Ising model on the honeycomb lattice, with J₁, J₂, J₃, J₆ and h

The infinite honeycomb lattice consists of the integer points (x, y) with x − y not divisible by 3, with metric R² = x² + xy + y². Each site has a spin σ = ±1, and H = Σ J σᵢσⱼ − Σ h σᵢ, counting each pair once, with couplings labelled by symmetry class.

class | R² | example | pairs per site
1 | 1 | (1,0) to (0,1) | 3/2
2 | 3 | (2,0) to (0,1) | 3
3 | 4 | (−1,0) to (1,0) | 3/2
6 | 12 | (−2,0) to (0,2) | 3

Bound the ground-state energy per site, E₀, for (J₁, J₂, J₃, J₆, h) = (5, 1, 2, 1, 25), (−6, −2, 3, 6, 1), (3, 1, 1, 1, 5) and (3, −1, −2, 3, 19).

With spatial averages M = ⟨σ⟩ and C = ⟨σᵢσⱼ⟩, the energy per site is E = (3/2)J₁C₁ + 3J₂C₂ + (3/2)J₃C₃ + 3J₆C₆ − hM. An inequality that holds in every state of a small cluster can be averaged over all the cluster's symmetry images. That makes it a linear constraint on these moments in any configuration, periodic or not. Below, a, b, c, … are the values on a cluster's sites, in order, and brackets give the classes of their pairs. Each step adds a constraint that the last optimum violates, and minimizes E again. The steps were picked from a wider search, with the final certificate known.

For (5, 1, 2, 1, 25), E = −25M + (15/2)C₁ + 3C₂ + 3C₃ + 3C₆. Term by term, E ≥ −83/2 at the moments (M, C₁, C₂, C₃, C₆) = (1, −1, −1, −1, −1).
On the pair a (1,0), b (0,1) [in class 1], L₁ = ⟨(1−a)(1−b)⟩ = 1 − 2M + C₁ ≥ 0. It was −2 at the last optimum; now linear programming gives E ≥ −53/2 at (1, 1, −1, −1, −1).
On (−2,0), (0,2) [in class 6], L₂ = ⟨(1−a)(1−b)⟩ = 1 − 2M + C₆ ≥ 0. It was −2; now E ≥ −41/2 at (1, 1, −1, −1, 1).
On (−1,0), (1,0) [in class 3], L₃ = ⟨(1−a)(1−b)⟩ = 1 − 2M + C₃ ≥ 0. It was −2; now E ≥ −33/2 at (0, −1, −1, −1, −1).
On the equilateral triangle a (2,0), b (0,1), c (1,2) [all pairs in class 2], ⟨(a+b+c)²⟩ = 3 + 6C₂ ≥ 1, as the sum is odd, so L₄ = 1 + 3C₂ ≥ 0. It was −2; now E ≥ −29/2 at (0, −1, −1/3, −1, −1).
On (2,−2), (−2,0), (0,2) [all pairs in class 6], (a+b+c)² ≥ 1 gives L₅ = 1 + 3C₆ ≥ 0. It was −2; now E ≥ −83/6 at (1/3, −1/3, −1/3, −1/3, −1/3).
On the centred triangle a (3,−2), b (−1,0), c (1,0), d (1,2) [ac, bc, cd in class 3; ab, ad, bd in 6], ⟨(a+b+c+d−1)²⟩ = 5 − 8M + 6C₃ + 6C₆ ≥ 1, so L₆ = 2 − 4M + 3C₃ + 3C₆ ≥ 0. It was −4/3; now E ≥ −27/2 at (1/2, 0, −1/3, 0, 0).
On (2,0), (0,1) [in class 2], L₇ = ⟨(1−a)(1−b)⟩ = 1 − 2M + C₂ ≥ 0. It was −1/3; now E ≥ −25/2 at (1/2, 0, 0, 0, 0).
On the regular hexagon a (1,0), b (2,0), c (0,1), d (2,1), e (0,2), f (1,2) [ab, ac, bd, ce, df, ef in 1; ad, ae, bc, bf, cf, de in 2; af, be, cd in 3], ⟨(a+b+c+d+e+f−3)²⟩ = 15 − 36M + 12C₁ + 12C₂ + 6C₃ ≥ 1, so L₈ = 7 − 18M + 6C₁ + 6C₂ + 3C₃ ≥ 0. It was −2; now E ≥ −23/2 at (1/2, 0, 1/3, 0, 0).
The certificate is E + 23/2 = (9/2)L₁ + (9/4)L₂ + (3/4)L₃ + (1/4)L₆ + (1/2)L₈, in which no term is negative. From above, a search of periodic cells suggests σ = −1 only where 7x − y ≡ 1, 5, 10, 14 mod 24 (16-site cell). Per cell 12 of 24, 16 of 48, 12 of 24 and 24 of 48 pairs are antiparallel, which matches the optimum, so E₀ = −23/2.
Relative to the ordering energy (a uniformly random configuration’s energy minus this one’s), 23/2, the gap went 261%, 130%, 78%, 43%, 26%, 20%, 17%, 8.7%, 0, and dropping one constraint reopens it to 31% (L₁), 8.7% (L₂), 8.7% (L₃), 2.9% (L₆) or 8.7% (L₈). For general couplings the multipliers are (3J₁ − 6J₂)/2 on L₁, (6J₆ + 3h − 9J₁ − 9J₃)/8 on L₂, (3J₃ + 3h − 9J₁ − 12J₂ − 18J₆)/8 on L₃, (3J₁ + 3J₃ + 6J₆ − h)/8 on L₆ and J₂/2 on L₈. Varying h alone, the proof holds for 23 ≤ h ≤ 27. Below 23 the structure is beaten by σ = −1 only at (0,−1), (2,0), (0,1), (1,3), with periods (3,−3), (3,3) (12-site cell), with moments (1/3, −1/3, 1/9, 1/9, −1/3). Above 27 it is beaten by σ = −1 only at (0,1), with periods (3,0), (0,3) (6-site √3×√3 cell), with moments (2/3, 1/3, 1/3, 1/3, 1/3).

For (−6, −2, 3, 6, 1), E = −M − 9C₁ − 6C₂ + (9/2)C₃ + 18C₆. With L₁ to L₈, E ≥ −25 at (−1/2, 1, 1, −1, −1/3).
On (−1,0), (1,0), (0,1) [bc in 1; ac in 2; ab in 3], (a+b−c)² ≥ 1 gives L₉ = 1 − C₁ − C₂ + C₃ ≥ 0. It was −2; now E ≥ −101/6 at (1/3, 1, 1, 1, −1/3).
On (0,−1), (1,0), (2,1) [ab, bc in 2; ac in 6], (a−b+c)² ≥ 1 gives L₁₀ = 1 − 2C₂ + C₆ ≥ 0. It was −4/3; now E ≥ −95/6 at (1/3, 1, 1/3, 1/3, −1/3).
On (1,0), (2,0), (0,1) [ab, ac in 1; bc in 2], (b+c−a)² ≥ 1 gives L₁₁ = 1 − 2C₁ + C₂ ≥ 0. It was −2/3; now E ≥ −57/4 at (1/4, 2/3, 1/3, 0, −1/3).
On a (−1,0), b (1,0), c (0,1), d (1,2) [bc in 1; ac, cd in 2; ab, bd in 3; ad in 6], ⟨(a+b−c+d−1)²⟩ = 5 − 4M − 2C₁ − 4C₂ + 4C₃ + 2C₆ ≥ 1, so L₁₂ = 2 − 2M − C₁ − 2C₂ + 2C₃ + C₆ ≥ 0. It was −1/6; now E ≥ −85/6 at (1/6, 2/3, 1/3, 0, −1/3).
On a (3,−2), b (1,−1), c (−1,0), d (1,0), e (2,0), f (0,1), g (1,2), add these lines, whose means follow the arrows:
  b + e + f − (a + c + g) − 2d → −2M
  −(bd + de + df) → −3C₁
  −(ab + ae + bc + cf + eg + fg) → −6C₂
  ad + cd + dg → 3C₃
  ac + ag + cg → 3C₆
Over 2⁷ states the least sum is −5, so L₁₃ = 5 − 2M − 3C₁ − 6C₂ + 3C₃ + 3C₆ ≥ 0. It was −1/3; now E ≥ −14 at (0, 2/3, 1/3, 0, −1/3).
The certificate is E + 14 = (41/8)L₅ + 3L₉ + (9/8)L₁₀ + (9/4)L₁₁ + (1/2)L₁₃. Take σ = −1 only where x − y ≡ 1, 2, 4, 5 mod 12 (8-site cell). Per cell 2 of 12, 8 of 24, 6 of 12 and 16 of 24 pairs are antiparallel, which matches the optimum, so E₀ = −14.
Relative to the ordering energy, 14, the gap went 79%, 20%, 13%, 1.8%, 1.2%, 0, and dropping one constraint reopens it to 72% (L₅), 15% (L₉), 11% (L₁₀), 11% (L₁₁) or 1.2% (L₁₃). As C₂ = 1/3 + (1/6)L₅ − (1/2)L₁₀, any configuration within ε of E₀ has 1/3 − (4/9)ε ≤ C₂ ≤ 1/3 + (4/123)ε.

For (3, 1, 1, 1, 5), E = −5M + (9/2)C₁ + 3C₂ + (3/2)C₃ + 3C₆. With L₁ to L₁₃, E ≥ −46/7 at (−1/7, −1, −1/3, −11/21, −1/3).
On the sites of L₁₁, (a+b+c)² ≥ 1 gives L₁₄ = 1 + 2C₁ + C₂ ≥ 0. It was −4/3; now E ≥ −31/7 at (1/7, −1/3, −1/3, −1/7, −1/3).
On the sites of L₈, ⟨(a+b+c+d+e+f−1)²⟩ = 7 − 12M + 12C₁ + 12C₂ + 6C₃ ≥ 1, so L₁₅ = 1 − 2M + 2C₁ + 2C₂ + C₃ ≥ 0. It was −16/21; now E ≥ −23/6 at (1/6, −2/3, 1/3, 0, −1/3).
On a (3,−1), b (1,0), c (2,0), d (−1,1), e (0,1), f (2,1), g (0,2), k (1,2), l (1,3), add:
  −(b + f + g) − 2(c + e + k) − 3(a + d + l) → −18M
  3(ac + de + kl) + bc + be + cf + eg + fk + gk → 15C₁
  −2(ce + ck + ek) → −6C₂
  −(bk + cg + ef) → −3C₃
  3(ad + al + dl) → 9C₆
Over 2⁹ states the least sum is −15, so L₁₆ = 5 − 6M + 5C₁ − 2C₂ − C₃ + 3C₆ ≥ 0. It was −1; now E ≥ −11/3 at (1/3, −1/3, −1/3, 1, −1/3).
The certificate is E + 11/3 = (1/7)L₂ + (31/42)L₅ + (12/7)L₁₅ + (3/14)L₁₆. Take σ = −1 only at (0,−1), (2,0), (0,1), (1,3), with periods (3,−3), (3,3) (12-site cell). Per cell 12 of 18, 16 of 36, 8 of 18 and 24 of 36 pairs are antiparallel, and the moments are (1/3, −1/3, 1/9, 1/9, −1/3), so E₀ = −11/3.
Relative to the ordering energy, 11/3, the gap went 79%, 21%, 4.5%, 0, and dropping one constraint reopens it to 36% (L₅), 21% (L₁₅) or 4.5% (L₁₆). Dropping just L₂ costs nothing. The simpler choice of σ = −1 only where 4x − y ≡ 1, 2, 4, 11 mod 12 (8-site cell) has moments (0, −1/3, −1/3, 1/3, −1/3), so the certificate's nonzero terms are L₂ = 2/3 and L₁₆ = 8/3, and it lies (1/7)·(2/3) + (3/14)·(8/3) = 2/3 above the lower bound.

For (3, −1, −2, 3, 19), E = −19M + (9/2)C₁ − 3C₂ − 3C₃ + 9C₆. With L₁ to L₁₆, E ≥ −14 at (1/2, 0, 1/2, 1, 0).
On (−1,0), (1,0), (1,2) [ab, bc in 3; ac in 6], (a−b+c)² ≥ 1 gives L₁₇ = 1 − 2C₃ + C₆ ≥ 0. It was −1; now E ≥ −177/14 at (3/7, −1/7, 3/7, 3/7, −1/7).
On the sites of L₆, ⟨(a+b−c+d−1)²⟩ = 5 − 4M − 6C₃ + 6C₆ ≥ 1, so L₁₈ = 2 − 2M − 3C₃ + 3C₆ ≥ 0. It was −4/7; now E ≥ −121/10 at (2/5, −1/5, 2/5, 1/5, −1/5).
On a (2,−3), b (0,−2), c (3,−2), d (1,−1), e (4,−1), f (−1,0), g (2,0), k (0,1), l (3,1), m (−2,2), o (1,2), p (−1,3), add:
  −10(c + f + o) − 13(a + b + e + l + m + p) → −108M
  −2(ac + bf + ce + fm + lo + op) − 3(cd + cg + df + fk + go + ko) − 6(ad + bd + eg + gl + km + kp) − 10(dg + dk + gk) → −96C₂
  10(ae + ak + bg + bm + dl + dp + ek + gm + lp) + 6(cf + co + fo) → 108C₆
  3(af + bc + cl + eo + fp + mo) − 2(ag + bk + ck + de + dm + do + fg + gp + kl) → 0, in a further class 5, with R² = 9
Over 2¹² states the least sum is −96, so L₁₉ = 8 − 9M − 8C₂ + 9C₆ ≥ 0. It was −3/5; now E ≥ −1831/154 at (29/77, −19/77, 23/77, 13/77, −19/77).
On a cluster of 14 sites, optimized weights (not listed), checked on all 2¹⁴ states, give L₂₀ = 181 − 178M + 81C₁ − 159C₂ − 59C₃ + 158C₆ ≥ 0. It was −190/77; now E ≥ −24157/2038 at (443/1019, −133/1019, 371/1019, 251/1019, −133/1019).
The certificate is E + 24157/2038 = (6741/2038)L₁ + (3873/1019)L₂ + (724/1019)L₁₈ + (84/1019)L₁₉ + (15/1019)L₂₀. Take σ = −1 only at (2,−2), (0,−1), (0,1), (5,1), (1,2), (3,2), (−1,3), (0,4), with periods (4,4), (−4,8) (32-site 4×4 cell). Per cell 24 of 48, 28 of 96, 16 of 48 and 48 of 96 pairs are antiparallel, and the moments are (1/2, 0, 5/12, 1/3, 0), so −24157/2038 ≤ E₀ ≤ −47/4. The gap, (84/1019)·(1/6) + (15/1019)·(73/12) = 421/4076, comes from L₁₉ = 1/6 and L₂₀ = 73/12. The search did not close it.
Relative to the ordering energy, 47/4, the gap went 19%, 7.6%, 3.0%, 1.2%, 0.88%, and dropping one constraint widens it to 13% (L₁), 5.1% (L₂), 4.1% (L₁₈), 1.1% (L₁₉) or 1.2% (L₂₀). The simpler choice of σ = +1 everywhere has moments (1, 1, 1, 1, 1), so the certificate's nonzero term is L₂₀ = 24, and it lies (15/1019)·24 = 360/1019 above the lower bound.

The searches whose results were kept took 2 s.